Random isotopes in a harmonic square lattice: the zero-point energy

Atoms of mass 1 (A) and 3 (B) on an infinite square lattice with A and B atoms in a chessboard pattern move in two dimensions. A spring along the unit vector d costs ½K(d·(x_i − x_j))², with K = 4 to first neighbours (2 springs per atom) and K = 1 to second neighbours (2 springs per atom). Independently, with probability 1/2, each A atom has its mass multiplied by 4.
Bound the quantum ground-state energy per atom, e, with ħ = 1.

Bounds and ranges, including those in percent, are rounded outwards (lower ends down, upper ends up). Gaps and other percentages come from the printed bounds.

Let ξ = 1 or 1/4 be the factor on an A atom's inverse mass, so that ξ_k = ⟨ξᵏ⟩ = 5/8, 17/32, 65/128, 257/512. With D the force-constant matrix in mass-weighted coordinates, e = ½ tr √D per atom. This is 2.363122 to 2.363481 if every ξ = 1, and 1.607617 to 1.607818 if every ξ = 1/4. It is jointly concave in the ξ's and, as a trace norm, jointly convex in their square roots. By Jensen's inequality, the uniform crystal with ξ = 5/8 gives e ≤ 2.04383, and that with ξ = 9/16 = ⟨√ξ⟩² gives e ≥ 1.98206. With Φ the force constants, D has the spectrum of D′ = √Φ M⁻¹ √Φ, which is linear in the ξ's. Raising one ξ lowers D′^(−1/2), and with it the slope of e in any other, so e is also concave in the probability. Two pure domains thus give e ≥ 1/2 × 2.363122 + 1/2 × 1.607617 ≥ 1.98536.

At most μ₀ = 2 modes per atom can have ω > 0. The moments μ_k = tr Dᵏ per atom are sums over closed walks on the atoms. Staying has the matrix weight Σ K ddᵀ/m, and stepping along a spring −K ddᵀ/m. Using one A atom j times brings a factor ξ_j:
μ₁ = 10/3 + 10ξ₁ = 115/12
μ₂ = 34/3 + (64/3)ξ₁ + 100ξ₂ + 2ξ₁² = 7543/96
μ₃ = 1060/27 + (320/3)ξ₁ + 320ξ₂ + 1000ξ₃ + 60ξ₁ξ₂ = 1388725/1728
μ₄ = 11206/81 + (4352/9)ξ₁ + (14848/9)ξ₂ + (1216/9)ξ₁² + (12800/3)ξ₃ + (256/3)ξ₁ξ₂ + 10000ξ₄ + 800ξ₁ξ₃ + 402ξ₂² + 4ξ₁²ξ₂ ≈ 8952.513

Now 2e sums ω over the modes, and μ_k sums ω²ᵏ. By Hölder's inequality, e ≤ ½√(μ₀μ₁) ≤ 2.1890 and e ≥ ½√(μ₁³/μ₂) ≥ 1.6734. Polynomials that are nonnegative for ω ≥ 0 and have no odd power beyond ω, summed over the modes, do better:
(ω − 1.5)²(ω − 3.5)²(ω² + 10ω + 30.25) = ω⁶ − 34.25ω⁴ + 576.4375ω² − 1312.5ω + 833.765625 ≥ 0, so 2625e ≤ 833.765625μ₀ + 576.4375μ₁ − 34.25μ₂ + μ₃, or e ≤ 2.0207.
ω(ω − 2)²(ω − 3.5)²(596ω³ + 6556ω² + 25589ω + 37268) = 596ω⁸ − 20154ω⁶ + 246757.25ω⁴ − 1615775ω² + 1826132ω ≥ 0, so 3652264e ≥ 1615775μ₁ − 246757.25μ₂ + 20154μ₃ − 596μ₄, or e ≥ 1.9049.

Such polynomials with n double roots need the moments up to μ_2n, and the best roots are Gauss nodes. The moments are exact, from an expansion in the fluctuations of ξ with the listed number of terms.
n | μ_2n/μ_(2n−1) | terms | e ≥ | e ≤ | gap/upper bound | seconds from n − 1 to n
2 | 11.1 | 1026 | 1.913 | 2.019 | 5.3% | 0.006
3 | 11.7 | 5210 | 1.949 | 1.998 | 2.5% | 0.02
4 | 12.0 | 23680 | 1.9710 | 1.9916 | 1.0% | 0.08
5 | 12.1 | 100148 | 1.9763 | 1.9891 | 0.64% | 0.4
6 | 12.2 | 418240 | 1.9804 | 1.9880 | 0.38% | 2
7 | 12.4 | 1694704 | 1.98200 | 1.98719 | 0.26% | 10
The moments haven't caught up with the lower bound from uniform crystals, and 1.98536 ≤ e ≤ 1.98719.

The random mixture lies at most 0.092% above two pure domains. At other probabilities, with n = 6 or the domains for the lower bound:
probability | μ₁ | μ₂ | e ≥ | e ≤ | excess over domains
0.1 | 151/12 | 123.40 | 2.28757 (domains) | 2.28948 | at most 0.084%
0.25 | 275/24 | 40915/384 | 2.17424 (domains) | 2.17645 | at most 0.11%
0.75 | 185/24 | 19483/384 | 1.79649 (domains) | 1.79898 | at most 0.14%
0.9 | 79/12 | 34.103 | 1.68316 (domains) | 1.68520 | at most 0.13%